Lowest level of a pentomino with attractive walls

A · B
C D E

In the union of these 5 unit squares, a particle has the energy ∫|∇ψ|² + ∮αψ², so that ∂ψ/∂n + αψ = 0 on the boundary. Here α = −1 on every wall. Bound the lowest eigenvalue λ, in the continuum. Where is the coarse lower bound's slack?

Bounds are rounded outwards (lower ones down, upper ones up). Gaps come from the printed bounds.

A constant ψ gives λ ≤ (−1×12)/5 = −12/5. Along a straight run of squares, the energy per unit probability is at least the lowest level of an interval with the same length and end coefficients.

direction | runs | length | α at the ends | level ≥
along x | A, B | 1 | −1, −1 | −2.383
along x | CDE | 3 | −1, −1 | −1.170
along y | AC, BE | 2 | −1, −1 | −1.440
along y | D | 1 | −1, −1 | −2.383

No square's two runs are cheaper than A's, so slicing gives λ ≥ −3.823.

From above, try a piecewise bilinear ψ with these corner values:

20 20 20 20
 9  6  6  9
12  5  5 12

Summed over A to E, ∫|∇ψ|² = (960 + 960 + 172 + 6 + 172)/6 = 1135/3 and ∫ψ² = (7284 + 7284 + 2386 + 1092 + 2386)/36 = 5108/9. The integral of ψ² is 2047 where α = −1. So λ ≤ −7509/2554 ≤ −2.940.

Hersch's method gives each shared edge its own number p, and adds p∫ψ² over that edge to the energy on one side and −p∫ψ² on the other, which changes nothing in total. Each square then separates into intervals with these Robin coefficients at their ends (α at walls), and λ is at least the lowest square's level. The table gives each interval's two coefficients and its ground state, with rounded constants and coordinates measured within the square, and adds up the exact levels, each rounded down.

square | x ends: ground state | y ends: ground state | level ≥
A | (−1, −1): cosh(1.54x − 0.77) | (0.88, −1): cosh(1.02y + 1.3) | −2.383 − 1.039 = −3.422
B | (−1, −1): cosh(1.54x − 0.77) | (0.88, −1): cosh(1.02y + 1.3) | −2.383 − 1.039 = −3.422
C | (−1, 0.47): cosh(1.09(1−x) + 0.46) | (−1, −0.88): cosh(1.49(1−y) − 0.68) | −1.197 − 2.222 = −3.419
D | (−0.47, −0.47): cosh(1.01x − 0.50) | (−1, −1): cosh(1.54y − 0.77) | −1.019 − 2.383 = −3.402
E | (0.47, −1): cosh(1.09x + 0.46) | (−1, −0.88): cosh(1.49(1−y) − 0.68) | −1.197 − 2.222 = −3.419

Hence λ ≥ −3.422, set by A and B. Subdividing tightens this. Each row below uses the optimal p on its grid for the lower bound, and Rayleigh–Ritz with piecewise biquadratic functions for the upper one. Graded parts grow as 1:3:5:… from both ends.

parts per side | numbers p | functions | lower | upper | gap/(−upper) | time
1 | 4 | 33 | −3.420 | −3.388 | 0.94% | 8 ms
2 equal | 28 | 105 | −3.404 | −3.392 | 0.35% | 10 ms
4 graded | 136 | 369 | −3.3973 | −3.3941 | 0.094% | 30 ms
8 graded | 592 | 1377 | −3.39522 | −3.39439 | 0.024% | 70 ms
16 graded | 2464 | 5313 | −3.39465 | −3.39443 | 0.0065% | 0.3 s

With undivided squares, the best p makes all 5 levels equal, and their Lagrange multipliers act as probabilities. On the best trial state the 5 inequalities have a total slack of −3.39443 − (−3.420) ≈ 0.026. The shares, uncertified, are:

square | multiplier | trial probability | slack
A, B (each) | 38.1% | 37.8% | 23.6%
C, E (each) | 10.1% | 9.9% | 24.6%
D | 3.7% | 4.7% | 3.7%
sum as rounded | 100.1% | 100.1% | 100.1%